Driven Jaynes–Cummings model with a Kerr term: lowest level of a sector

A doublet (σz = ±1, σ₊ = σ₋† = |↑⟩⟨↓|) couples to an untruncated oscillator a. In units of a's quantum,
H = a†a + 1.5σz + 0.5a†²a² + 0.4(aσ₊ + a†σ₋) + 1.5(σ₊ + σ₋).
Enclose the lowest energy E among the states that H connects to |0,↓⟩ (no quanta).

Bounds are rounded outwards (lower ones down, upper ones up). Gaps, misses and percentage errors come from the printed numbers.

aσ₊ annihilates |0,↓⟩, and σ₊ and a†σ₋ alternately generate |0,↓⟩, |0,↑⟩, |1,↓⟩, |1,↑⟩, |2,↓⟩, …. In this chain d(n) = ⟨n|H|n⟩ and β(n) = ⟨n−1|H|n⟩², counting sites from 0.
|j,↓⟩: d(2j) = 0.5j² + 0.5j − 1.5, β(2j) = 0.16j.
|j,↑⟩: d(2j+1) = 0.5j² + 0.5j + 1.5, β(2j+1) = 2.25.
Thus d = −1.5, 1.5, −0.5, 2.5, 1.5, 4.5, 4.5, 7.5, … and β = 0, 2.25, 0.16, 2.25, 0.32, 2.25, 0.48, 2.25, ….

For any weight q > 0, a link can lower the energy by at most qψ(n)² + (β/q)ψ(n−1)², by a completed square. So H ≥ diag R, with R(n) = d(n) − q(n) − β(n+1)/q(n+1) and q(0) = 0. The weights q(2j) = j and q(2j+1) = 3 give
R(2j) = 0.5j² + 0.5j − 1.5 − j − 0.75 = 0.5j² − 0.5j − 2.25,
R(2j+1) = 0.5j² + 0.5j + 1.5 − 3 − 0.16 = 0.5j² + 0.5j − 1.66.
So R = −2.25, −1.66, −2.25, −0.66, −1.25, … and E ≥ R(0) = −2.25.

Now keep sites 0 to 4 exact. For the tail, q(2j) = j and q(2j+1) = 4 give
R(2j) = 0.5j² + 0.5j − 1.5 − j − 0.5625 = 0.5j² − 0.5j − 2.0625,
R(2j+1) = 0.5j² + 0.5j + 1.5 − 4 − 0.16 = 0.5j² + 0.5j − 2.66.
Beyond site 4, R(n) ≥ R(5) = 0.34 ≥ x = −2.144, so there the pivots of H − x, eliminated inwards by p(n) = d(n) − x − β(n+1)/p(n+1), are at least q(n). From q(5) = 4, rounding down:
p(4): 3.644 − 2.25/4 → 3.081
p(3): 4.644 − 0.32/3.081 → 4.54
p(2): 1.644 − 2.25/4.54 → 1.148
p(1): 3.644 − 0.16/1.148 → 3.504
p(0): 0.644 − 2.25/3.504 → 0.001
All are positive, so E ≥ −2.144. The state ψ = (50, −21, 7, −2) has Σψ² = 2994 and Σdψ² = −3750 + 661.5 − 24.5 + 10 = −3103, and the links subtract 2(1050√2.25 + 147√0.16 + 14√2.25) ≥ 3309.6, so ⟨H⟩ ≤ (−3103 − 3309.6)/2994 ≤ −2.141.

The coupling lowers the level by S = d(0) − E ≈ 0.642. Each row is a separate certificate, whose pivots keep more digits than the worked ones.
last site kept | lower (pivots) | upper (chain cut there) | gap/S | time
1 | −2.146 | −2.121 | 0.039 | 3 ms
2 | −2.1437 | −2.1359 | 0.012 | 2 ms
3 | −2.14246 | −2.14214 | 5.0e-4 | 2 ms
4 | −2.142344 | −2.142311 | 5.1e-5 | 3 ms
5 | −2.14232996 | −2.14232945 | 7.9e-7 | 3 ms
6 | −2.142329697 | −2.142329676 | 3.3e-8 | 3 ms

The bound −2.25 misses by 17% of S, of which 86% is ⟨R⟩ − R(0) and 14% the dropped squares. Uncertified, ⟨a†a⟩ ≈ 0.0206 and ⟨σz⟩ ≈ −0.692.

Second-order perturbation theory about site 0 gives −1.5 − 2.25/3 ≈ −2.2500, which is too low by 17% of S. Fourth order adds (2.25/3²)(2.25/3 − 0.16/1) ≈ 0.1475, and the sum, −2.1025, is too high by 6.2% of S.

With the couplings scaled by λ, new round weights, and the miss and S taken from each row's upper bound:
λ | bound from the least R | E | its miss/S
0.25 | −1.55625 | [−1.54632, −1.54631] | 21%
0.5 | −1.68750 | [−1.67910, −1.67909] | 4.7%
1.5 | −3.225 | [−2.770, −2.769] | 36%
2 | −3.750 | [−3.488, −3.487] | 13%
3 | −5.460 | [−5.065, −5.064] | 11%